Delsarte–Yudin bounds for 8 axes on ℝP² with the soft-core repulsion 1/(1 + (r/0.8)⁶)

N = 8 undirected axes in ℝ³ act as classical particles. Two at an angle θ have the distance r = sin θ. The energy E sums 1/(1 + (r/0.8)⁶) over all 28 pairs, and E₀ is its minimum. Particles may coincide.

Bounds, including those on the energy's second difference in N, are rounded outwards (lower ones down, upper ones up). Gaps and the slack on the trial come from the printed bounds.

Write 1/(1 + (r/0.8)⁶) as f(t), with t = cos²θ. The zonal polynomials of ℝP² are P₁ = (3t − 1)/2, P₂ = (35t² − 30t + 3)/8, P₃ = (231t³ − 315t² + 105t − 5)/16, P₄ = (6435t⁴ − 12012t³ + 6930t² − 1260t + 35)/128, P₅ = (46189t⁵ − 109395t⁴ + 90090t³ − 30030t² + 3465t − 63)/256, … By the addition theorem, each structure factor S_k = 1 + (1/4) Σ_pairs P_k(t) is a sum of squares. For h = Σ c_k P_k,
E = 32 c₀ − 4 h(1) + Σ_pairs (f − h) + 4 Σ_(k≥1) c_k S_k,
so E₀ ≥ 32 c₀ − 4 h(1) if h ≤ f and c₁, c₂, … ≥ 0. Numerically f = 0.498 + 0.631 P₁ − 0.0167 P₂ − 0.123 P₃ − 0.0140 P₄ + 0.0215 P₅ + 0.00708 P₆ + … The negative P₂ term rules out h = f.

Linear programs find h, and interval arithmetic proves h ≤ f. The dual optimum (uncertified) gives a particle w partners at each contact point t, and its first negative S_k shows the least degree worth trying next.
degree | t (w) with w ≥ 0.01 | f(t) | lower bound | next S_k ≤ −0.002 (k ≤ 30) | seconds
1 | 0.194 (6.6), 1 (0.39) | 0.334, 1 | 10.362 | S₄ = −0.025 | 0.03
4 | 0.2 (6.7), 1 (0.33) | 0.339, 1 | 10.363 | – | 0.04

The best of 300 descents puts the particles on 4 sites, to within r = 0.02: 4 sites holding 2. Pairs of sites lie at t = 1/9 (×6). Its S_k start 0, 2.1, 3.2, 0.36, 3.4, 1.4. Its verified energy gives 10.363 ≤ E₀ ≤ 10.524. Random positions average 13.946, so the correlation energy (the amount that the upper bound saves) is 3.422. Relative to the correlation energy, the gap is 4.7% at degree 1 and 4.7% at 4.

A short certificate is exactly
h = 0.4487 + 0.551 P₁,
with h ≤ f proved on 9 subintervals. It has h(1) = 0.9997 against f(1) = 1, so E₀ ≥ 10.359. Its slack on the trial is 0.165. From unrounded values, the S_k supply under 0.1% of that. The table shares out the rest, assigning the trial's pairs to the nearest local minimum of f − h.
t | P₁ | f | h | pairs | share of slack
0.194 | −0.209 | 0.3336 | 0.3335 | 24 | 99.3%
1 | 1 | 1.0000 | 0.9997 | 4 | 0.7%

The same h gives E₀ ≥ 0.22435N² − 0.49985N for every N.
N | lower | trial's sites × occupancy | upper
6 | 5.07750 | 6×1 | 5.07937
7 | 7.494 | 1×2 + 5×1 | 7.673
8 | 10.359 | 4×2 | 10.524
9 | 13.673 | 3×2 + 3×1 | 13.916
10 | 17.436 | 4×2 + 2×1 | 17.660
With the best bounds for 8, this puts E₀(9) − 2E₀(8) + E₀(7) between 0.11 and 0.87.

Must particles come close? If all pairs have r ≥ r₀, h ≤ f is only needed there, and degree 30 gives E ≥ 10.390 for r₀ = 0.1, E ≥ 10.455 for r₀ = 0.2 and E ≥ 10.546 for r₀ = 0.3. The last exceeds the upper bound, so every ground state has a pair with r < 0.3.